A one-dimensional mixture of one Bose gas and three Fermi gases with contact repulsion

Spinless particles fill an infinite line, with ħ = 1, total density 1 and pair potentials λc δ(x − x′). We bound the ground-state energy per particle, E, at λ = 0.02, 0.1, 0.5 and 5.

Species | Density | Mass | c with A | c with B | c with C | c with D
A (boson) | 0.4 | 1 | 8 | 8 | 1 | 0
B (fermion) | 0.1 | 1 | 8 | – | 1 | 1
C (fermion) | 0.3 | 2 | 1 | 1 | – | 1
D (fermion) | 0.2 | 1 | 0 | 1 | 1 | –

Bounds on E and e(γ) are rounded outwards (lower ones down, upper ones up). Gaps come from the printed numbers.

A Lieb–Liniger gas of density n, inverse mass μ and coupling g has the energy density μn³e(γ)/2, with γ = g/(μn). Here e rises from γ at weak coupling to π²/3, and is enclosed from its integral equation, at the unrounded γ. The lowest state of any symmetry is bosonic, so this is a lower bound for any set of species that share μ and g. Split H into such pieces, where the μ's of those that hold a species add to at most its 1/mass, and the g's of those that hold a pair to at most its λc. The pieces' energies add to a lower bound. Like fermions never meet, so their coupling counts as ∞.

λ | Piece | n | μ | g | γ | e(γ) ≥ | Energy
0.02 | ABC | 0.8 | 0.021 | 0.02 | 1.19 | 0.7290 | 0.00392
0.02 | AB | 0.5 | 0.968 | 0.14 | 0.289 | 0.2286 | 0.01383
0.02 | BD | 0.3 | 0.011 | 0.02 | 6.06 | 1.926 | 0.00029
0.02 | CD | 0.5 | 0.0081 | 0.02 | 4.94 | 1.758 | 0.00089
0.02 | C | 0.3 | 0.4709 | ∞ | ∞ | 3.289 | 0.02091
0.02 | D | 0.2 | 0.9809 | ∞ | ∞ | 3.289 | 0.01290
So E ≥ 0.0527.
0.1 | ABC | 0.8 | 0.087 | 0.1 | 1.44 | 0.8362 | 0.01862
0.1 | AB | 0.5 | 0.893 | 0.696 | 1.56 | 0.8859 | 0.04944
0.1 | BD | 0.3 | 0.0196 | 0.1 | 17.0 | 2.641 | 0.00070
0.1 | CD | 0.5 | 0.04 | 0.1 | 5.00 | 1.768 | 0.00442
0.1 | A | 0.4 | 0.02 | 0.004 | 0.500 | 0.3659 | 0.00023
0.1 | B | 0.1 | 0.0004 | ∞ | ∞ | 3.289 | 7×10⁻⁷
0.1 | C | 0.3 | 0.373 | ∞ | ∞ | 3.289 | 0.01656
0.1 | D | 0.2 | 0.9404 | ∞ | ∞ | 3.289 | 0.01237
So E ≥ 0.1023. Unused coupling: AB 0.004.
0.5 | ABC | 0.8 | 0.22 | 0.5 | 2.84 | 1.309 | 0.0737
0.5 | AB | 0.5 | 0.78 | 3.5 | 8.97 | 2.232 | 0.1088
0.5 | CD | 0.5 | 0.2 | 0.5 | 5.00 | 1.768 | 0.0221
0.5 | C | 0.3 | 0.08 | ∞ | ∞ | 3.289 | 0.0036
0.5 | D | 0.2 | 0.8 | ∞ | ∞ | 3.289 | 0.0105
So E ≥ 0.218. Unused coupling: BD 0.5.
5 | ABC | 0.8 | 0.5 | 5 | 12.5 | 2.461 | 0.3150
5 | AB | 0.5 | 0.5 | 35 | 140 | 3.197 | 0.0999
5 | D | 0.2 | 1 | ∞ | ∞ | 3.289 | 0.0132
So E ≥ 0.428. Unused coupling: BD 5, CD 5.

From above, a group of species shares one Lieb–Liniger wavefunction, with μ averaged over its particles and g over its pairs. Groups that overlap are independent, and add the mean field λc n n′ for each two of their species. Separate domains divide the line; n is then the density inside one, and its energy is weighted by its share.

λ | Group | Domain (share) | n | μ | g | γ | e(γ) ≤ | Energy
0.02 | A | 1 (1) | 0.4 | 1 | 0.16 | 0.400 | 0.3030 | 0.00970
0.02 | B | 1 (1) | 0.1 | 1 | ∞ | ∞ | 3.290 | 0.00165
0.02 | C | 1 (1) | 0.3 | 0.5 | ∞ | ∞ | 3.290 | 0.02221
0.02 | D | 1 (1) | 0.2 | 1 | ∞ | ∞ | 3.290 | 0.01316
Mean field adds 0.01100, so E ≤ 0.0578.
0.1 | A | 1 (1) | 0.4 | 1 | 0.8 | 2.00 | 1.051 | 0.03363
0.1 | B | 1 (1) | 0.1 | 1 | ∞ | ∞ | 3.290 | 0.00165
0.1 | C | 1 (1) | 0.3 | 0.5 | ∞ | ∞ | 3.290 | 0.02221
0.1 | D | 1 (1) | 0.2 | 1 | ∞ | ∞ | 3.290 | 0.01316
Mean field adds 0.05500, so E ≤ 0.1257.
0.5 | A | 1 (0.81) | 40/81 | 1 | 4 | 8.10 | 2.156 | 0.1052
0.5 | C | 1 (0.81) | 10/27 | 0.5 | ∞ | ∞ | 3.290 | 0.0338
0.5 | D | 1 (0.81) | 20/81 | 1 | ∞ | ∞ | 3.290 | 0.0201
0.5 | B | 2 (0.19) | 10/19 | 1 | ∞ | ∞ | 3.290 | 0.0456
Mean field adds 0.1111, so E ≤ 0.316.
5 | A | 1 (0.54) | 20/27 | 1 | 40 | 54.0 | 3.060 | 0.3358
5 | D | 1 (0.54) | 10/27 | 1 | ∞ | ∞ | 3.290 | 0.0451
5 | B | 2 (0.14) | 5/7 | 1 | ∞ | ∞ | 3.290 | 0.0839
5 | C | 3 (0.32) | 15/16 | 0.5 | ∞ | ∞ | 3.290 | 0.2169
So E ≤ 0.682.

Method | λ = 0.02 | λ = 0.1 | λ = 0.5 | λ = 5
E ≥, pieces of one species (0.03 s per λ) | 0.0467 | 0.0706 | 0.110 | 0.138
E ≥, pieces of up to two species (0.08 s) | 0.0519 | 0.0987 | 0.204 | 0.345
E ≥, pieces of up to three species (0.1 s) | 0.0527 | 0.1023 | 0.218 | 0.428
E ≥, pieces of up to four species (0.1 s) | 0.0527 | 0.1023 | 0.218 | 0.428
E ≤, all independent | 0.0578 | 0.1257 | 0.386 | 2.889
E ≤, one group | 1.3982 | 1.3982 | 1.399 | 1.399
E ≤, all apart | 0.4281 | 0.6389 | 0.991 | 1.306
E ≤, best grouping | 0.0578 | 0.1257 | 0.316 | 0.682
best gap/upper bound | 8.8% | 19% | 31% | 37%